A donor and its image at an impenetrable interface

Let r₁ and r₂ be the distances from z = −1 and z = 1 on the axis. An electron is kept to z > 0, with ψ = 0 on the boundary and H = −½∇² − 0.8/r₁ − 1/r₂ (its own image is neglected), in effective atomic units. Enclose E, the lowest level with L_z = 0, in the 3D continuum.

Bounds are rounded outwards (lower ones down, upper ones up), as are the least and greatest ratios before they are added. Gaps come from the printed numbers.

Removing the wall and merging the charges gives E ≥ −81/50. Dropping the image and moving the wall up to the nucleus instead gives E ≤ −1/8.

With ξ, η = (r₁ ± r₂)/2 and ψ = f(ξ)g(η), 2r₁r₂(H − ε)ψ/ψ = α(ξ) + β(η), where
  αf = (1 − ξ²)f″ − 2ξf′ − (2εξ² + 3.6ξ)f,
  βg = (η² − 1)g″ + 2ηg′ + (2εη² − 0.4η)g.
For positive f and g that vanish at the wall, min α + min β ≥ 0 proves E ≥ ε, and max α + max β ≤ 0 proves E ≤ ε, since (H − ε)ψ/ψ then has one sign (Barta). Write ε = −p²/2. Put t = (ξ − 1)/(ξ + 1) in f and η = 1 − t in g, with derivatives in t from now on. The form f = e^(−pξ)(ξ + 1)^σ u(t), with σ = 1.8/p − 1, keeps α bounded. When a quotient's numerator and denominator are expanded in t^j(1 − t)^(n − j), it is a weighted mean of the ratios of their coefficients.

At p = 1.1:
  121αu = −(121t − 242t² + 121t³)u″ − (121 − 620.4t − 33t²)u′ − (99.99 + 49t)u,
  u = 11 + t,
  α = (−1220.89 − 18.59t − 16t²)/[121(11 + t)],
  with ratios −1220.89/1331 ≈ −0.9173, −2460.37/2783 ≈ −0.8841, −1255.48/1452 ≈ −0.8647.
  βg = −(2t − t²)g″ − (2 − 2t)g′ − (1.61 − 2.82t + 1.21t²)g, and a finite β needs g″(1) = 0,
  g = (1 − t)(15 − 4t + 2t²) = 15 − 19t + 6t² − 2t³,
  β = (13.85 + 0.74t − 8.65t² + 10.48t³ − 2.42t⁴)/(15 − 4t + 2t²),
  with ratios 13.85/15 ≈ 0.9233, 56.14/56 ≈ 1.0025, 76.67/80 ≈ 0.9584, 50.8/52 ≈ 0.9769, 14/13 ≈ 1.0769.
Since −0.918 + 0.923 > 0, E ≥ −0.6050.

At p = 1.08:
  9αu = −(9t − 18t² + 9t³)u″ − (9 − 44.88t − 3t²)u′ − (8.4624 + 4t)u,
  u = 11 + t,
  α = (−102.0864 − 7.5824t − t²)/[9(11 + t)],
  with ratios −102.0864/99 ≈ −1.0312, −211.7552/207 ≈ −1.0230, −110.6688/108 ≈ −1.0247.
  βg = −(2t − t²)g″ − (2 − 2t)g′ − (1.5664 − 2.7328t + 1.1664t²)g,
  g = (1 − t)(7 − 2t + t²) = 7 − 9t + 3t² − t³,
  β = (7.0352 − 1.7376t − 3.1968t² + 5.0656t³ − 1.1664t⁴)/(7 − 2t + t²),
  with ratios 7.0352/7 ≈ 1.0050, 26.4032/26 ≈ 1.0155, 33.8016/37 ≈ 0.9136, 21.6/24 ≈ 0.9000, 6/6 ≈ 1.0000.
Since −1.022 + 1.016 < 0, E ≤ −0.5832.

Polynomials fitted to flatten α and β do better, and are checked exactly. Numerical solutions guide the fits and each ε. The ranges are taken at ε ≈ E, and gaps are relative to the free level's binding 1/2 for charge 1.
degree | range of α | range of β | lower | upper | relative gap | seconds
2 | 1.2e-4 | 1.6 | −0.82 | −0.38 | 0.88 | 0.2
3 | 7.3e-6 | 0.069 | −0.600 | −0.583 | 0.034 | 0.1
4 | 6.9e-7 | 0.041 | −0.5974 | −0.5879 | 0.019 | 0.1
6 | 1.2e-8 | 0.0010 | −0.59283 | −0.59258 | 5.0e-4 | 0.1
8 | 3.2e-10 | 3.6e-5 | −0.5927114 | −0.5927030 | 1.7e-5 | 0.2
11 | 2.5e-12 | 2.3e-7 | −0.592707271 | −0.592707218 | 1.1e-7 | 0.2
α and β approach the separation constants −0.9740 and 0.9740 (uncertified).

Varying the nucleus's z:
nucleus's z | lower | upper
0.7 | −0.52811 | −0.52810
0.9 | −0.57408 | −0.57407
1 | −0.59271 | −0.59270
1.4 | −0.63721 | −0.63720